First stop band for sound in a laminate of three layers

Longitudinal waves cross an infinite laminate of period 1, obeying −(p u′)′ = λ w u with λ = (2πν)². Its layers have thicknesses d = 0.7, 0.1 and 0.2, moduli p = 20, 2 and 20, and densities w = 3, 3 and 8. Bound the frequencies ν₁ and ν₂ at the edges of the first gap.

Bounds are rounded outwards (lower ones down, upper ones up). Percentages come from the printed numbers, and those after “at least” are rounded down.

The edges are the two lowest antiperiodic eigenvalues λⱼ = 1/xⱼ, and by Hadamard's theorem the period's transfer matrix has (2 + tr T)/4 = Π(1 − λxⱼ). A layer with r = d/p, m = wd and φ² = λrm multiplies (u, pu′) by [[cos φ, r sin φ/φ], [−λm sin φ/φ, cos φ]]. The running product T is a power series with exact rational coefficients, shown here cut short and rounded:

through layer | r | m | T₁₁ | T₁₂ | T₂₁ | T₂₂
1 | 0.035 | 2.1 | 1 − 0.03675λ + 0.00022509λ² | 0.035 − 0.00042875λ | −2.1λ + 0.025725λ² | 1 − 0.03675λ + 0.00022509λ²
2 | 0.05 | 0.3 | 1 − 0.14925λ + 0.0020588λ² | 0.085 − 0.0026538λ | −2.4λ + 0.05325λ² | 1 − 0.05475λ + 0.00066497λ²
3 | 0.01 | 1.6 | 1 − 0.18125λ + 0.0038600λ² | 0.095 − 0.0039079λ | −4λ + 0.31552λ² | 1 − 0.19875λ + 0.0057223λ²

The full, unrounded product has
(2 + tr T)/4 ≈ 1 − 0.095 λ + 0.00239558 λ² − 2.22300×10⁻⁵ λ³ + 1.08209×10⁻⁷ λ⁴ − 3.25895×10⁻¹⁰ λ⁵ + …

The xⱼ are the Green's operator's eigenvalues, all positive, and Newton's identities give its traces sₙ = Σ xⱼⁿ:
s₁ = Σr Σm/4 = 0.095×4/4 = 0.095
s₂ ≈ 0.095 s₁ − 0.00239558 × 2 ≈ 0.00423384
s₃ ≈ 0.095 s₂ − 0.00239558 s₁ + 2.22300×10⁻⁵ × 3 ≈ 0.000241325
s₄ ≈ 0.095 s₃ − 0.00239558 s₂ + 2.22300×10⁻⁵ s₁ − 1.08209×10⁻⁷ × 4 ≈ 1.44624×10⁻⁵
s₅ ≈ 0.095 s₄ − 0.00239558 s₃ + 2.22300×10⁻⁵ s₂ − 1.08209×10⁻⁷ s₁ + 3.25895×10⁻¹⁰ × 5 ≈ 8.81283×10⁻⁷

Since x₁ ≤ s₁, ν₁ ≥ 0.516 (Lyapunov, Krein). The ratio sₙ/sₙ₋₁ bounds x₁ from below, being a weighted mean of the xⱼ. Likewise the roots of (s₃ − xs₂)(s₅ − xs₄) = (s₄ − xs₃)² are Ritz values, and bound x₁ and x₂ from below. From these s₂ to s₅, x² − 0.080526x + 0.0011740 ≈ 0, so x₁ ≥ 0.061407 and x₂ ≥ 0.0191. Each leaves less of s₅ for the other: x₁⁵ + x₂⁵ ≤ s₅, with x₂ ≤ x₁, gives x₁ ≤ 0.061486 and x₂ ≤ 0.0242. The exact traces confirm all four. Without rounding, in terms of ν = 1/(2π√x), and ending at other traces, against a true gap of about 0.4607 (uncertified, from the roots of 2 + tr T):

last trace | ν₁ | ν₂ | share of the gap proved
1 | ≥ 0.516 | ≥ 0.730 | none
2 | [0.623, 0.754] | ≥ 0.741 | none
3 | [0.637, 0.667] | ≥ 0.813 | 31.7%
4 | [0.6409, 0.6469] | [0.892, 1.601] | 53.2%
5 | [0.64185, 0.64226] | [1.02, 1.16] | 82.0%
6 | [0.641946, 0.641967] | [1.087, 1.110] | 96.6%
7 | [0.6419515, 0.6419527] | [1.1002, 1.1037] | 99.5%
8 | [0.6419518, 0.6419520] | [1.10229, 1.10284] | 99.9%
9 | [0.6419518, 0.6419519] | [1.102619, 1.102707] | 99.99%

Nine traces take 20 ms and forbid 0.6419519 < ν < 1.102619, a band 53% as wide as its central frequency. By their upper bounds, the two edges supply at least 64% and 21% of s₁, and 96% and 3.7% of s₃. The travel time is Σ√(rm) ≈ 0.2711 + 0.1225 + 0.1265, so Bragg's condition gives ν ≈ 0.961, inside the gap.